Bounds along a uniform stretch of Li₂⁴⁺

Two electrons move in the continuum around fixed nuclei: Li(1) and Li(2) are a distance R apart. In atomic units Ĥ = h₁ + h₂ + 1/r₁₂ + 9/R, with h = −∇²/2 − 3/r_Li(1) − 3/r_Li(2), and the last term of Ĥ is the Coulomb energy among the centres. A third electron is also added, with its own h and repulsions. The point group is D∞h, of whose rotations about the z axis only multiples of 45° are used to sort the states. Enclose the lowest singlet, triplet, doublet and quartet at R = 0.3, 0.5, 0.8, 1.25, 2 and 3, and the two-electron levels between those sizes.

Bounds are rounded outwards (lower ones down, upper ones up), with a²L rounded down and the tangents' coefficients up. Gaps come from the printed numbers.

Certified lower bounds on the lowest few levels of h are:

R | 1σg | 1σu | 2σg | 1πu
0.3 | −13.513 | −4.981 | −3.877 | −4.305
0.5 | −11.242 | −5.609 | −3.498 | −4.066
0.8 | −9.120 | −6.198 | −3.081 | −3.700
1.25 | −7.380 | −6.291 | −2.658 | −3.232
2 | −6.109 | −5.917 | −2.813 | −2.673
3 | −5.512 | −5.497 | −2.576 | −2.206

The electrons' repulsion is positive, so filling those levels gives a lower bound, called bare. Bazley's bound restores part of the repulsion, by the Cauchy–Schwarz inequality 1/r₁₂ ≥ (Q r₁₂ Q)⁻¹ on a set Q of orbital pairs. Correlated Gaussians give the upper bound. If that lies below Bazley's bound ρ on the next level of the same symmetry (or a later one, if several are treated together), their residual, weighted by the inverse kinetic energy, gives a third lower bound (Temple and Lehmann). The lowest singlet has no node and so is totally symmetric, while for other spins the lower bounds are taken over every symmetry and Gaussians are tried in the likeliest. The leading configurations' weights are uncertified. These first tables omit the Coulomb energy among the centres, and give in brackets the gap to the upper bound as a share of the trial function's mean electron repulsion W.

R | lowest singlet found | W | bare | Bazley | ρ | best enclosure
0.3 | ¹Σg⁺ (1σg)² 99% | 2.532 | −27.026 | −24.518 (5.6%) | −16.345 | [−24.37644593, −24.37644174] (0.00017%)
0.5 | ¹Σg⁺ (1σg)² 99% | 2.065 | −22.484 | −20.446 (6.4%) | −12.683 (above two levels) | [−20.3146067, −20.3146023] (0.00021%)
0.8 | ¹Σg⁺ (1σg)² 98% | 1.597 | −18.240 | −16.634 (5.9%) | −11.418 | [−16.54011804, −16.54010983] (0.00051%)
1.25 | ¹Σg⁺ (1σg)² 94%, (1σu)² 5% | 1.104 | −14.760 | −13.558 (4.2%) | −9.391 (above two levels) | [−13.5114465, −13.5114408] (0.00052%)
2 | ¹Σg⁺ (1σg)² 65%, (1σu)² 34% | 0.541 | −12.218 | −11.545 (1.2%) | −10.409 | [−11.5382925, −11.5382725] (0.0037%)
3 | ¹Σg⁺ (1σg)² 51%, (1σu)² 48% | 0.336 | −11.024 | −10.673 (0.96%) | −7.492 (above two levels) | [−10.6697673, −10.6697620] (0.0016%)

R | lowest triplet found | W | bare | Bazley | ρ | best enclosure
0.3 | ³Σu⁺ 1σg 1σu 98% | 1.246 | −18.494 | −17.204 (1.2%) | −15.049 | [−17.1896250, −17.1895928] (0.0026%)
0.5 | ³Σu⁺ 1σg 1σu 99% | 1.230 | −16.851 | −15.605 (1.9%) | −12.9 | [−15.5819970, −15.5819372] (0.0049%)
0.8 | ³Σu⁺ 1σg 1σu over 99% | 1.063 | −15.318 | −14.251 (1.9%) | −10.846 | [−14.2311586, −14.2311447] (0.0013%)
1.25 | ³Σu⁺ 1σg 1σu over 99% | 0.796 | −13.671 | −12.869 (1.2%) | −9.079 | [−12.85975678, −12.85975093] (0.00073%)
2 | ³Σu⁺ 1σg 1σu over 99% | 0.512 | −12.026 | −11.511 (0.74%) | −8.046 | [−11.50721017, −11.50720595] (0.00082%)
3 | ³Σu⁺ 1σg 1σu over 99% | 0.336 | −11.009 | −10.673 (1.0%) | −7.527 | [−10.66956560, −10.66955886] (0.0020%)

R | lowest doublet found | W | bare | Bazley | ρ | best enclosure
0.3 | ²Σu⁺ | 4.772 | −32.007 | −26.929 (3.8%) | −25.518 | [−26.75628, −26.74869] (0.16%)
0.5 | ²Σu⁺ | 4.507 | −28.093 | −23.417 (4.7%) | −21.552 | [−23.20894, −23.20584] (0.069%)
0.8 | ²Σu⁺ | 3.987 | −24.438 | −20.387 (4.9%) | −17.82 | [−20.19361, −20.19244] (0.029%)
1.25 | ²Σu⁺ | 3.253 | −21.051 | −17.755 (4.4%) | −14.748 | [−17.611935, −17.611325] (0.019%)
2 | ²Σu⁺ | 2.576 | −18.135 | −15.540 (5.4%) | −12.835 | [−15.401814, −15.401481] (0.013%)
3 | ²Σu⁺ | 2.228 | −16.521 | −14.289 (7.0%) | −12.051 | [−14.134252, −14.134069] (0.0082%)

R | lowest quartet found | W | bare | Bazley | ρ | best enclosure
0.3 | ⁴Πg | 3.034 | −22.799 | −19.514 (1.1%) | −18.169 | [−19.514, −19.4801] (1.1%)
0.5 | ⁴Πg | 2.956 | −20.917 | −17.766 (1.4%) | −16.531 | [−17.72917, −17.72323] (0.20%)
0.8 | ⁴Πg | 2.646 | −19.018 | −16.227 (1.6%) | −15.128 | [−16.18768, −16.18514] (0.096%)
1.25 | ⁴Πg | 2.168 | −16.903 | −14.619 (1.2%) | −13.789 | [−14.59666, −14.59396] (0.12%)
2 | ⁴Πg | 1.632 | −14.839 | −12.988 (1.1%) | −12.431 | [−12.9821, −12.9708] (0.69%)
3 | ⁴Σu⁺ | 1.401 | −13.585 | −12.134 (1.2%) | −11.843 | [−12.12146, −12.11759] (0.28%)

The other symmetries are above −12.970 at R = 2 and above −11.909 at 3, so ⁴Πg and ⁴Σu⁺ cross between those sizes.

R | triplet − singlet with Bazley's bounds | with the best
0.3 | [7.17244174, 7.3284072] | [7.18681674, 7.18685313]
0.5 | [4.7096023, 4.8640628] | [4.7326053, 4.7326695]
0.8 | [2.28910983, 2.4028553] | [2.30895123, 2.30897334]
1.25 | [0.6424408, 0.69824907] | [0.65168402, 0.65169557]
2 | [0.0272725, 0.03779405] | [0.03106233, 0.03108655]
3 | [−0.0032380, 0.00344114] | [0.00019640, 0.00020844]

Scaling lengths by R turns R²Ĥ into a kinetic energy plus R times a fixed potential, so for the total energy R²E is concave. At each size a, adding the centres' unrounded energy gives totals L ≤ E ≤ U. Chords of a²L bound R²E from below, and the trial function, of kinetic energy T, gives the tangent a²T + a(U − T)R from above. U is raised by 0.0001, which covers the rounding of T for R ≥ a/2.

a | singlet [L, U] | T | a²L | tangent | halfway to the next size
0.3 | [5.6235, 5.6237] | 16.9365 | 0.5061 | 1.5243 − 3.3938R | E(0.4) ∈ [−0.3, 0.9]
0.5 | [−2.3147, −2.3145] | 12.0872 | −0.5787 | 3.0218 − 7.2008R | E(0.65) ∈ [−4.70, −3.97]
0.8 | [−5.2902, −5.2900] | 8.9279 | −3.3858 | 5.7139 − 11.3743R | E(1.025) ∈ [−6.31, −5.65]
1.25 | [−6.3115, −6.3113] | 7.7840 | −9.8618 | 12.1625 − 17.6191R | E(1.625) ∈ [−7.20, −6.23]
2 | [−7.0383, −7.0381] | 8.7607 | −28.1532 | 35.0428 − 31.5976R | E(2.5) ∈ [−7.78, −7.04]
3 | [−7.6698, −7.6696] | 8.9886 | −69.0282 | 80.8974 − 49.9746R | —

a | triplet [L, U] | T | a²L | tangent | halfway to the next size
0.3 | [12.8103, 12.8106] | 13.9105 | 1.1529 | 1.2520 − 0.3299R | E(0.4) ∈ [5.4, 7.0]
0.5 | [2.4180, 2.4182] | 12.6454 | 0.6045 | 3.1614 − 5.1136R | E(0.65) ∈ [−1.6, −0.4]
0.8 | [−2.9812, −2.9810] | 11.2923 | −1.9080 | 7.2271 − 11.4186R | E(1.025) ∈ [−5.12, −4.29]
1.25 | [−5.6598, −5.6596] | 9.7322 | −8.8435 | 15.2066 − 19.2397R | E(1.625) ∈ [−6.99, −6.08]
2 | [−7.0073, −7.0071] | 9.0242 | −28.0292 | 36.0968 − 32.0626R | E(2.5) ∈ [−7.77, −7.04]
3 | [−7.6696, −7.6694] | 8.9915 | −69.0264 | 80.9235 − 49.9827R | —